Glauber dynamics of the Ising antiferromagnet on the sawtooth chain

Every site of the sawtooth chain (each base site has 2 base bonds and 2 slanted bonds; each tip site has 2 slanted bonds) has a spin + or −. A configuration's weight has a factor 1/3 per base bond with equal spins and 2/5 per slanted bond with equal spins. At rate 1 each site is redrawn given the rest. Bound the generator's least nonzero decay rate Δ, for all large periodic systems whose length is a multiple of 6 cells.

All bounds and ranges are rounded outwards (lower limits down, upper ones up). The percentage width comes from the printed bounds.

Dobrushin's bound. A one-site difference between two coupled copies heals at rate 1. It spreads to a neighbour no faster than its influence, the total variation by which it changes that neighbour's law. So Δ ≥ 1 − Σ influence. Throughout, outside neighbours are treated as independent, even if shared or adjacent, which only adds cases. A site's law, as one neighbour (the partner) changes, with one row for each value of its odds:
other neighbours | odds +:− without the partner | P(+) if the partner is +, − | influence
base site, base bond (largest only):
base +, slanted ++ | 4:75 | 4/229, 4/29 | 800/6641
base +, slanted +− | 1:3 | 1/10, 1/2 | 2/5
base +, slanted −− | 25:12 | 25/61, 25/29 | 800/1769
base −, slanted ++ | 12:25 | 4/29, 36/61 | 800/1769
base −, slanted +− | 3:1 | 1/2, 9/10 | 2/5
base site, slanted bond (largest only):
base ++, slanted + | 2:45 | 4/229, 1/10 | 189/2290
base ++, slanted − | 5:18 | 1/10, 25/61 | 189/610
base +−, slanted + | 2:5 | 4/29, 1/2 | 21/58
base +−, slanted − | 5:2 | 1/2, 25/29 | 21/58
base −−, slanted + | 18:5 | 36/61, 9/10 | 189/610
tip site, slanted bond:
slanted + | 2:5 | 4/29, 1/2 | 21/58
slanted − | 5:2 | 1/2, 25/29 | 21/58
With the largest influences rounded up, weighting base and tip sites 7:4 multiplies each term by the neighbour's weight over the site's, and 1 − max(2·0.4523 + (8/7)·21/58, (7/2)·21/58) is about −0.32, so it fails.

Pairs. Minus the generator is a sum H of projectors hₓ = 1 − (conditional average over site x), which commute unless adjacent, so H² ≥ H + Σ{h,h′} over bonds. Also {h,h′} ≥ −c(th + h′/t) for any t > 0, with c the two sites' maximal correlation given the rest. The largest distinct values:
bond | their odds without each other | joint weights | c²
base | 25:12, 25:12 | [[625,900], [900,144]] | 720000²/(1525·1044·1525·1044) = 0.2045
slanted | 2:5, 2:5 | [[4,25], [25,25]] | 525²/(29·50·29·50) = 441/3364
So the largest c on each bond equals the largest influence, and this gains nothing on Dobrushin.

Clusters. A semidefinite program shares the products in H² among the bonds and the connected sets of k sites, so that each set's Σb{h,h′} + Σah is ≥ 0 for every boundary. Then Δ ≥ 1 − Σa, summed over the sets that contain a site.
k | shapes | boundary cases | Δ ≥ (each a constant) | Δ ≥ (each a depends on the neighbours) | unknowns in the latter | seconds
2 | 2 | 33 | fails (≈ −0.31) | fails (≈ −0.19) | 28 | 0.04
3 | 4 | 163 | 0.147 | 0.240 | 122 | 0.4
4 | 5 | 448 | 0.221 | 0.270 | 230 | 5
Without the positive products of non-neighbours, k = 4 gives 0.242.

Upper bound. Δ ≤ ⟨H²⟩/⟨H⟩ for any test function. Take Σεₓuₓ, with u = 1, −1 on +, − and ε having phases in multiples of π/3 whose differences have mean cosine −1 on base bonds and 0 on slanted bonds (averaging over the pattern's symmetric images gives every such bond that mean), of size 4:1 on base and tip sites. With dₓ = hₓuₓ, the ratio is 1 + 2Σ_bonds Re(ε*ε′)⟨dd′⟩/Σ_sites |ε|²⟨d²⟩. Each average lies between its extremes over all boundary conditions of a surrounding patch:
patch | ⟨d²⟩ base | ⟨d²⟩ tip | ⟨dd′⟩ base | ⟨dd′⟩ slanted | Δ ≤
7 sites (0.02 s) | 0.586 to 0.633 | 0.812 to 0.846 | 0.198 to 0.216 | 0.212 to 0.23 | 0.423
10 sites (0.02 s) | 0.601 to 0.618 | 0.823 to 0.835 | 0.204 to 0.21 | 0.217 to 0.224 | 0.392
14 sites (0.04 s) | 0.608 to 0.611 | 0.828 to 0.83 | 0.2063 to 0.2071 | 0.2202 to 0.221 | 0.378
20 sites (0.7 s) | 0.60921 to 0.6093 | 0.8291 to 0.82917 | 0.20671 to 0.20675 | 0.22057 to 0.22061 | 0.375
Per cell, the last is 1 + (−32·0.20671)/(16·0.6093 + 0.82917). So 0.270 ≤ Δ ≤ 0.375, a width of 28% of the upper bound.